Ground-state bootstrap of an anharmonic well in a magnetic field

A spinless particle of unit mass and charge moves in ℝ², with ħ = 1, in a uniform field B = 2 across the plane. H = ½(p − A)² + V, with A = ½B(−y, x) and
  V = −2(x² + y²) − 0.5(x² + y²)² + 0.5x²y² + 0.5(x² + y²)³ − x − 0.5x².
Bound the ground energy E₀ on both sides.

Bounds, including those on V and trial energies, are rounded outwards (lower ones down, upper ones up). Widths, growth factors and percentages come from the printed numbers, and keep two significant digits.

Expanded,
  H = 0.5p_x² + 0.5p_y² − xp_y + yp_x + 0.5x⁶ + 1.5x⁴y² + 1.5x²y⁴ + 0.5y⁶ − 0.5x⁴ − 0.5x²y² − 0.5y⁴ − 2x² − 1.5y² − x.
Means are averaged over the symmetry y → −y with complex conjugation. The equations of motion are
  i[H, x] = p_x + y
  i[H, y] = p_y − x
  i[H, p_x] = p_y − 3x⁵ − 6x³y² − 3xy⁴ + 2x³ + xy² + 4x + 1
  i[H, p_y] = −p_x − 3x⁴y − 6x²y³ − 3y⁵ + x²y + 2y³ + 3y
and stationarity gives
  O = y: ⟨p_y⟩ − ⟨x⟩ = 0
  O = p_x: ⟨p_y⟩ − 3⟨x⁵⟩ − 6⟨x³y²⟩ − 3⟨xy⁴⟩ + 2⟨x³⟩ + ⟨xy²⟩ + 4⟨x⟩ + 1 = 0
  O = xy: ⟨xp_y⟩ + ⟨yp_x⟩ − ⟨x²⟩ + ⟨y²⟩ = 0
  O = xp_x: ⟨p_x²⟩ + ⟨xp_y⟩ + ⟨yp_x⟩ − 3⟨x⁶⟩ − 6⟨x⁴y²⟩ − 3⟨x²y⁴⟩ + 2⟨x⁴⟩ + ⟨x²y²⟩ + 4⟨x²⟩ + ⟨x⟩ = 0
  O = yp_y: ⟨p_y²⟩ − ⟨xp_y⟩ − ⟨yp_x⟩ − 3⟨x⁴y²⟩ − 6⟨x²y⁴⟩ − 3⟨y⁶⟩ + ⟨x²y²⟩ + 2⟨y⁴⟩ + 3⟨y²⟩ = 0
No operator lowers the ground energy, so ⟨O†[H, O]⟩ ≥ 0:
  O = x − iy: −⟨xp_y⟩ + ⟨yp_x⟩ + ⟨x²⟩ + ⟨y²⟩ + 1 ≥ 0
  O = p_x + ip_y: −⟨p_x²⟩ − ⟨p_y²⟩ + 3⟨x⁵p_y⟩ − 3⟨x⁴yp_x⟩ + 6⟨x³y²p_y⟩ − 6⟨x²y³p_x⟩ + 3⟨xy⁴p_y⟩ − 3⟨y⁵p_x⟩ − 2⟨x³p_y⟩ + ⟨x²yp_x⟩ − ⟨xy²p_y⟩ + 2⟨y³p_x⟩ − 4⟨xp_y⟩ + 3⟨yp_x⟩ − ⟨p_y⟩ + 9⟨x⁴⟩ + 18⟨x²y²⟩ + 9⟨y⁴⟩ − 3.5⟨x²⟩ − 3.5⟨y²⟩ − 3.5 ≥ 0
  O = p_x − ip_y: ⟨p_x²⟩ + ⟨p_y²⟩ − 3⟨x⁵p_y⟩ + 3⟨x⁴yp_x⟩ − 6⟨x³y²p_y⟩ + 6⟨x²y³p_x⟩ − 3⟨xy⁴p_y⟩ + 3⟨y⁵p_x⟩ + 2⟨x³p_y⟩ − ⟨x²yp_x⟩ + ⟨xy²p_y⟩ − 2⟨y³p_x⟩ + 4⟨xp_y⟩ − 3⟨yp_x⟩ + ⟨p_y⟩ + 9⟨x⁴⟩ + 18⟨x²y²⟩ + 9⟨y⁴⟩ − 3.5⟨x²⟩ − 3.5⟨y²⟩ − 3.5 ≥ 0
  O = p_x − ix: −⟨p_x²⟩ + ⟨xp_y⟩ − ⟨yp_x⟩ − 3⟨x⁶⟩ − 6⟨x⁴y²⟩ − 3⟨x²y⁴⟩ + 9.5⟨x⁴⟩ + 10⟨x²y²⟩ + 1.5⟨y⁴⟩ + ⟨x²⟩ − 0.5⟨y²⟩ + ⟨x⟩ − 1.5 ≥ 0
  O = p_y − iy: −⟨p_y²⟩ + ⟨xp_y⟩ − ⟨yp_x⟩ − 3⟨x⁴y²⟩ − 6⟨x²y⁴⟩ − 3⟨y⁶⟩ + 1.5⟨x⁴⟩ + 10⟨x²y²⟩ + 9.5⟨y⁴⟩ − 0.5⟨x²⟩ − 1 ≥ 0
Products of x and p are Weyl-ordered.

The lowest Landau level and V ≥ −4.55, which a sum of squares proves, give E₀ ≥ −3.55.

By themselves, squares O†O with O above weight 3 add nothing, since their leading terms can't cancel. They count in the rows that impose both ⟨O†O⟩ ≥ 0 and ⟨O†[H, O]⟩ ≥ 0. The weights are 1 for x and y and 3 for each momentum. The table has the least and greatest ⟨H⟩ that the constraints allow, for all O up to a weight, from exactly checked semidefinite duals. The width between them is relative to E₀ − min V ≈ 3.37.

constraints | free moments | lower | upper | width | seconds
squares only | 27 | −1.276 | none | — | 0.02
both, weight 3 | 27 | −1.276 | 0.73 | 0.60 | 0.05
both, weight 4 | 48 | −1.190 | −0.92 | 0.080 | 0.2
both, weight 5 | 76 | −1.17856 | −1.122 | 0.017 | 0.7
both, weight 6 | 106 | −1.177919 | −1.17766 | 7.7×10⁻⁵ | 3
both, weight 7 | 148 | −1.17789408 | −1.17789373 | 1.0×10⁻⁷ | 13

A trial state with 46 oscillator states a mode gives E₀ ≤ −1.17789404. With constraints left out at weight 5, each bound's distance from the opposite end of the best interval, [−1.17789408, −1.17789404], grows by the factor in brackets:

restriction | lower | upper
momenta appear in no product | −1.210 (×48) | 0.43 (×29)
no O above weight 3 mixes variables | −1.204 (×39) | 0.26 (×26)
⟨O†[H, O]⟩ ≥ 0 only to weight 4, stationarity kept | −1.1795 (×2.4) | −1.04 (×2.5)
⟨O†O⟩ only to weight 4 | −1.1848 (×10) | −0.96 (×3.9)

With ⟨H⟩ at most the trial state's energy, the constraints bound other means, beside uncertified values.

mean of | certified at weight 5 | an optimum with squares only
L = xp_y − yp_x | [0.9406, 0.9487] | 0.95
x² + y² | [1.3337, 1.3363] | 1.33
x | [0.9305, 0.9352] | 0.87
x² − y² | [0.7331, 0.7376] | 0.70
(x² + y²)² | [2.2953, 2.3017] | 2.30

The trial states (x + iy)ᵐ exp(−(x² + y²)/4v) have energies
  m = 0: 0.25/v − 3.5v − 3.5v² + 24v³ ≤ 0.084 at v = 0.33
  m = 1: 0.5/v − 1 − 7v − 10.5v² + 96v³ ≤ 0.081 at v = 0.26
  m = 2: 0.75/v − 2 − 10.5v − 21v² + 240v³ ≤ 0.639 at v = 0.22
At B = 0, weight 5 and a trial state put the ground energy in [−1.3977, −1.3962], so the diamagnetic shift is in [0.21830, 0.21981]. Keeping the zero-field state adds B²⟨x² + y²⟩/8 ≈ 0.648, which is 190% above the shift's upper bound. In other fields, at weight 5:

B | E₀ | ⟨xp_y − yp_x⟩
1 | [−1.337, −1.302] | [0.410, 0.436]
3 | [−0.96, −0.84] | [1.461, 1.549]
4 | [−0.68, −0.48] | [2.03, 2.21]